Counting the levels of the arctan-regularized Coulomb potential

In the continuum in three dimensions, H = −½∇² + V(r) in atomic units, with V(r) = −arctan(4r)/r. For E = −0.015, −0.03 and −0.06, limit the number N(ℓ) of levels below E with angular momentum ℓ, and the total Σ(2ℓ + 1)N(ℓ).

Limits and their constants are rounded outwards to the digits shown (lower ones down, upper ones up), before being turned into whole counts. The tables' limits and the percentages come from the printed numbers.

In t = ln r, N(ℓ) counts the levels of −d²/dt² − q below −λ², where λ = ℓ + ½ and q = r²(E − V)/0.5. At E = −0.015, q = 2r arctan(4r) − 0.03r², which peaks at r ≈ 52 and vanishes at 105. As q ≤ 81.75 ≤ 9.5², only ℓ ≤ 8 can count (Hardy). Each nodal interval needs its own share of ∫q₊^p dt, where q₊ = max(q, 0) (Bargmann for p = 1, otherwise Glaser–Martin–Grosse–Thirring):
∫q₊ dt ≈ 160.97, times 1/2, gives N ≤ 80.49/λ
∫q₊² dt ≈ 8857.1, times 3/16, gives N ≤ 1661/λ³
∫q₊⁴ dt ≈ 4.0663×10⁷, times 945/8192, gives N ≤ 4691000/λ⁷
∫√q₊ dt ≈ 26.830, times 2/π, gives N ≤ 17.09, as V is monotonic (Calogero–Cohn)
Solvable wells in t, with y ∝ r^b, give both limits. Morse's c + A(2y − y²) has ⌈(√A − √(λ² − c))/|b| − ½⌉ levels. A negative count means none. Interval arithmetic proves:
(a) Aimed at ℓ = 0, y = r/52 allows q ≥ −1.43 + 83(2y − y²), so N ≥ ⌈8.610 − √(λ² + 1.43)⌉.
(b) Aimed at ℓ = 6, y = r/52 allows q ≤ 2.9 + 79(2y − y²), so N ≤ ⌈8.389 − √(λ² − 2.9)⌉ for λ² > 2.9.
(c) Aimed at ℓ = 0, y = r/57 allows q ≤ 0.12 + 87(2y − y²), so N ≤ ⌈8.828 − √(λ² − 0.12)⌉.
The table has the three integral limits that depend on λ, which are to be rounded down, and the lettered ones, which are to be rounded up. Then come the range that all the limits prove, Calogero and Cohn's included, and the true N from a validated node count.
ℓ | p=1 | p=2 | p=4 | (a) | (b) | (c) | proved | N
0 | 160.98 | 13300 | 601000000 | 7.31 | none | 8.47 | 8–9 | 8
1 | 53.7 | 493 | 275000 | 6.69 | none | 7.37 | 7–8 | 7
2 | 32.2 | 107 | 7690 | 5.83 | 6.56 | 6.36 | 6–7 | 6
3 | 22.998 | 38.8 | 730 | 4.91 | 5.34 | 5.35 | 5–6 | 5
4 | 17.9 | 18.3 | 126 | 3.95 | 4.23 | 4.35 | 4–5 | 5
5 | 14.7 | 9.99 | 30.9 | 2.98 | 3.16 | 3.34 | 3–4 | 4
6 | 12.4 | 6.05 | 9.57 | 2.0009 | 2.12 | 2.34 | 3 | 3
7 | 10.8 | 3.94 | 3.52 | 1.01 | 1.09 | 1.34 | 2 | 2
8 | 9.47 | 2.71 | 1.47 | 0.02 | 0.07 | 0.34 | 1 | 1
The total, 269, is bracketed by 8 + 21 + 30 + 35 + 36 + 33 + 39 + 30 + 17 = 249 and 9 + 24 + 35 + 42 + 45 + 44 + 39 + 30 + 17 = 285. For ℓ ≤ 8, Bargmann alone allows 1399, and all the integrals 664. Numerically, as λ rises from ½, N drops at λ ≈ 1.404, 2.470, 3.498, 4.514, 5.524, 6.531, 7.536 and 8.540. These have Σλ ≈ 40.017 and Σλ³ ≈ 1650.6, which are 50% and 99% of their Lieb–Thirring limits, 80.49 and 1661.

At E = −0.03, q = 2r arctan(4r) − 0.06r², which peaks at r ≈ 26 and vanishes at 52.2. As q ≤ 40.63 ≤ 6.5², only ℓ ≤ 5 can count. The integrals are about 79.075, 2174.6, 2469800 and 18.485, so N ≤ 39.54/λ, 407.8/λ³, 285000/λ⁷ and 11.77.
(a) Aimed at ℓ = 0, y = r/26 allows q ≥ −0.56 + 41(2y − y²), so N ≥ ⌈5.903 − √(λ² + 0.56)⌉.
(b) Aimed at ℓ = 4, y = r/26 allows q ≤ 0.77 + 40(2y − y²), so N ≤ ⌈5.825 − √(λ² − 0.77)⌉ for λ² > 0.77.
(c) Aimed at ℓ = 0, y = r/28 allows q ≤ 43(2y − y²), so N ≤ ⌈6.058 − λ⌉.
ℓ | p=1 | p=2 | p=4 | (a) | (b) | (c) | proved | N
0 | 79.1 | 3270 | 36500000 | 5.003 | none | 5.56 | 6 | 6
1 | 26.4 | 121 | 16700 | 4.22 | 4.61 | 4.56 | 5 | 5
2 | 15.9 | 26.1 | 467 | 3.29 | 3.49 | 3.56 | 4 | 4
3 | 11.3 | 9.52 | 44.3 | 2.32 | 2.44 | 2.56 | 3 | 3
4 | 8.79 | 4.48 | 7.63 | 1.34 | 1.42 | 1.56 | 2 | 2
5 | 7.19 | 2.46 | 1.88 | 0.35 | 0.40 | 0.56 | 1 | 1
The total is exactly 6 + 15 + 20 + 21 + 18 + 11 = 91.

At E = −0.06, q = 2r arctan(4r) − 0.12r², which peaks at r ≈ 13 and vanishes at 26.0. As q ≤ 20.07 ≤ 4.5², only ℓ ≤ 3 can count. The integrals are about 38.299, 524.42, 145710 and 12.584, so N ≤ 19.15/λ, 98.33/λ³, 16810/λ⁷ and 8.02.
(a) Aimed at ℓ = 2, y = r/13 allows q ≥ −0.97 + 21(2y − y²), so N ≥ ⌈4.082 − √(λ² + 0.97)⌉.
(b) Aimed at ℓ = 0, y = r/12 allows q ≥ −0.51 + 19(2y − y²), so N ≥ ⌈3.858 − √(λ² + 0.51)⌉.
(c) Aimed at ℓ = 2, y = r/13 allows q ≤ 0.14 + 20(2y − y²), so N ≤ ⌈3.973 − √(λ² − 0.14)⌉.
(d) Aimed at ℓ = 0, y = r/14 allows q ≤ 21(2y − y²), so N ≤ ⌈4.083 − λ⌉.
ℓ | p=1 | p=2 | p=4 | (a) | (b) | (c) | (d) | proved | N
0 | 38.3 | 787 | 2160000 | 2.97 | 2.98 | 3.65 | 3.59 | 3–4 | 4
1 | 12.8 | 29.2 | 984 | 2.28 | 2.19 | 2.53 | 2.59 | 3 | 3
2 | 7.66 | 6.30 | 27.6 | 1.39 | 1.25 | 1.51 | 1.59 | 2 | 2
3 | 5.48 | 2.30 | 2.62 | 0.44 | 0.28 | 0.50 | 0.59 | 1 | 1
The total, 30, is bracketed by 3 + 9 + 10 + 7 = 29 and 4 + 9 + 10 + 7 = 30.